Two electrons in an oblate quantum dot

Two electrons in a trap with frequencies 1, 1 and 2.5 have the relative Hamiltonian H = p² + ¼[x² + y² + 6.25z²] + λ/r on ℝ³, in oscillator units, with λ = 9. E₁ ≤ E₂ ≤ … are its singlet levels that are odd in z, with angular momentum 1 about that axis.

Bounds, including ρ, are rounded outwards (lower ones down, upper ones up). Gaps come from the printed numbers.

At λ = 0, the levels 2.5(i + ½) + (j + 1), with i odd and j = 1, 3, …, begin with 5.75 at (1, 1), 7.75 at (1, 3), 9.75 at (1, 5), 10.75 at (3, 1), 11.75 at (1, 7), 12.75 at (3, 3) and 13.75 at (1, 9). The tangent 9/r ≥ 13.5/2.94 − 4.5r²/2.94³ takes 0.7083 off each squared trap frequency, leaving modes 2.3541 and 0.5401. So E₁ ≥ 9.203 from 4.5918 + 1.5 × 2.3541 + 2 × 0.5401 and E₂ ≥ 10.283 from 4.5918 + 1.5 × 2.3541 + 4 × 0.5401.

Trial functions are rᵏ Y(l, m = 1) exp(−0.4r²), with θ the angle from the z axis and |l| ≤ k ≤ D. H sends rᵏ to [l(l + 1) − k(k + 1)]rᵏ⁻² + λrᵏ⁻¹ + (1.6k + 2.4)rᵏ + (−0.39 + 1.3125 cos²θ)rᵏ⁺², and between l = 2, 4 and 6, cos²θ has diagonal 3/7, 37/77, 27/55 and couplings √(8/147) and √(280/4719).

Levels rise with λ, and if Eₙ₊₁ ≥ ρ, a state with mean η < ρ and variance σ² proves Eₙ ≥ η − σ²/(ρ − η). So start from E₇ ≥ 13.75, and raise λ while the Ritz value of E₆ (D = 28) stays under that.
λ | Ritz values just below η | η − σ²/(ρ − η) | from here on
2.5 | 8.79, 10.68, 11.81, 12.61 | 13.6738 − (3.5×10⁻⁷)/(13.75 − 13.6738) | E₆ ≥ 13.673
5.5 | 8.23, 9.97, 11.76, 12.99 | 13.6161 − (6.7×10⁻⁶)/(13.673 − 13.6161) | E₅ ≥ 13.615
7 | 8.83, 10.53, 12.29 | 13.5511 − (1.7×10⁻⁷)/(13.615 − 13.5511) | E₄ ≥ 13.551

At λ = 9, take ρ = 13.551. On the lowest three Ritz vectors, each negative eigenvalue μ of H − ρ against (H − ρ)² gives one of Lehmann's lower bounds ρ + 1/μ, from E₃ down. E₁'s gap is relative to its Coulomb shift 3.83.
D | functions | E₃ | E₂ | E₁ | σ² for E₁ | gap | time
4 | 4 | [10.00, 15.94] | [−29.16, 13.44] | ≤ 10.049 | 1.6 | – | 7 ms
6 | 9 | [10.58, 14.71] | [9.28, 12.05] | ≤ 9.704 | 0.65 | – | 8 ms
8 | 16 | [11.23, 13.87] | [9.56, 11.52] | ≤ 9.607 | 0.21 | – | 10 ms
12 | 36 | [11.52, 13.09] | [10.82, 11.28] | [9.5769, 9.5812] | 0.0082 | 0.11% | 20 ms
16 | 64 | [12.84, 12.99] | [11.2567, 11.2595] | [9.580570, 9.580609] | 0.00014 | 0.0010% | 30 ms
24 | 144 | [12.976257, 12.976343] | [11.25911312, 11.25911370] | [9.580601368, 9.580601372] | 1.4×10⁻⁸ | 1.0×10⁻⁷% | 90 ms
For E₁ alone, ρ = 10.283 would have served too. E₁'s trial state has weights 0.5937, 0.3144, 0.0770, 0.0129, 0.0017, 0.0002 in l = 2, 4, 6, 8, 10, 12, and under 0.0001 in each other l.